Borromean windows of AABB and its parts, in hollow wells

Particles move in the three-dimensional continuum at zero total momentum, with H = Σkᵢpᵢ² + gΣxᵢⱼ v(rᵢⱼ), p = −i∇ and v(r) = −r² exp(−r). Here k = ħ²/2m is 1/2 for A and 1 for B, and x is 0.53 for AA, 1 for AB and 0 for BB. Like particles are bosons. For AAB, ABB and AABB, numbered as written, bound the critical g above which H has negative spectrum. Which can be bound while none of their parts is?

Bounds are rounded outwards (lower ones down, upper ones up), which can only narrow a proved window. The table's ratios come from the printed bounds, and are also rounded outwards.

Counting nodes at zero energy shows that p² + gv first binds at g₀ ∈ [0.21685, 0.21686]. So a pair binds at g₀(kᵢ + kⱼ)/x, which is in [0.4091, 0.4092] for AA and [0.3252, 0.3253] for AB.
If the kinetic energy T is at least Σaᵢⱼpᵢⱼ², with each pᵢⱼ conjugate to rᵢⱼ, then H ≥ 0 for g ≤ g₀ min(a/x). The naive shares (kᵢ + kⱼ)/(number of bodies − 1) drop each pair's overall motion, and Hall and Post's (kᵢ + kⱼ)(mᵢ + mⱼ)/Σm do not. Better still, take a simplex with squared edges Dᵢⱼ, put (Dⱼₗ − Dᵢₗ)/2Dᵢⱼ of each spectator's pₗ into pᵢⱼ, match T whenever pᵢ = −pⱼ and the rest vanish, and tune D until a is nearly proportional to x. Shares and their equations are exact rationals, used unrounded, and decimals of a/x are rounded down. In the other direction, a trial state has negative energy above g = ⟨T⟩/⟨−Σxv⟩.

AAB. For AA and AB, the naive a/x = (0.9433, 3/4) gives 0.1626, and Hall and Post's (1.509, 9/10) gives 0.1951. Edges D₁₂ = 11 and D₁₃ = 12 give p₁₂ = (p₁ − p₂)/2 and p₁₃ = (p₁ − p₃)/2 + (1/24)p₂. Matching needs
a₁₂ + (121/288) a₁₃ = 1
(1/4) a₁₂ + (745/576) a₁₃ = 3/2
so T = (764/1369) p₁₂² + (1440/1369) (p₁₃² + p₂₃²). Now a/x ≥ (1.052, 1.051), and nothing binds up to 0.2279. A Gaussian with ⟨r²⟩ ≈ (52.8, 57.0) has ⟨T⟩ ≤ 0.1068 and ⟨Σxv⟩ ≤ −0.3217, so its energy is negative from g = 0.3320.

ABB. For AB, the naive a/x = 3/4 gives 0.1626, and Hall and Post's 9/8 gives 0.2439. Edges D₁₂ = 26 and D₂₃ = 43 give p₁₂ = (p₁ − p₂)/2 + (17/52)p₃ and p₂₃ = (p₂ − p₃)/2. Matching needs
1.0300 a₁₂ + (1/4) a₂₃ ≈ 1.5
1.3676 a₁₂ + a₂₃ ≈ 2
so T ≈ 1.453 (p₁₂² + p₁₃²) + 0.01236 p₂₃². Now a/x ≥ 1.453, and nothing binds up to 0.3150. A Gaussian with ⟨r²⟩ ≈ (56.1, 92.9) has ⟨T⟩ ≤ 0.1170 and ⟨Σxv⟩ ≤ −0.2545, so its energy is negative from g = 0.4598.

AABB. For AA and AB, the naive a/x = (0.6289, 1/2) gives 0.1084, and Hall and Post's (1.257, 3/4) gives 0.1626. Edges D₁₂ = 51, D₁₃ = 69 and D₃₄ = 101 give p₁₂ = (p₁ − p₂)/2, p₁₃ = (p₁ − p₃)/2 + (3/23)p₂ + (16/69)p₄ and p₃₄ = (p₃ − p₄)/2. Matching needs
a₁₂ + 0.5463 a₁₃ ≈ 1
(1/4) a₁₂ + 1.4796 a₁₃ + (1/4) a₃₄ ≈ 1.5
2.1426 a₁₃ + a₃₄ ≈ 2
so T ≈ 0.4925 p₁₂² + 0.9289 (p₁₃² + p₁₄² + p₂₃² + p₂₄²) + 0.009690 p₃₄². Now a/x ≥ (0.9292, 0.9289), and nothing binds up to 0.2014. A Gaussian with ⟨r²⟩ ≈ (44.6, 58.4, 85.0) has ⟨T⟩ ≤ 0.1683 and ⟨Σxv⟩ ≤ −0.5723, so its energy is negative from g = 0.2941.

Sums of correlated Gaussians (their number and time in brackets) give upper bounds. A cluster also has negative spectrum once any part of it does, which gives the better upper bound 0.3253 for ABB (from AB). The last column is the critical g relative to the g at which one of the cluster's pairs first binds, so it is at most 1.
cluster | critical g ≥ | ≤, small basis | ≤, large basis | ratio
AAB | 0.2279 | 0.2727 (8, 0.2 s) | 0.2714 (32, 1.7 s) | [0.700, 0.835]
ABB | 0.3150 | 0.3267 (8, 0.1 s) | 0.3256 (32, 1.2 s) | [0.968, 1.000]
AABB | 0.2014 | 0.2480 (10, 0.4 s) | 0.2473 (48, 12 s) | [0.619, 0.761]
AAB is bound with no bound part for 0.2714 < g ≤ 0.3252. For ABB no window below the pair's 0.3252 is proved. AABB has negative spectrum before any pair does, but AAB is only excluded up to 0.2279, so which of them binds first is undecided.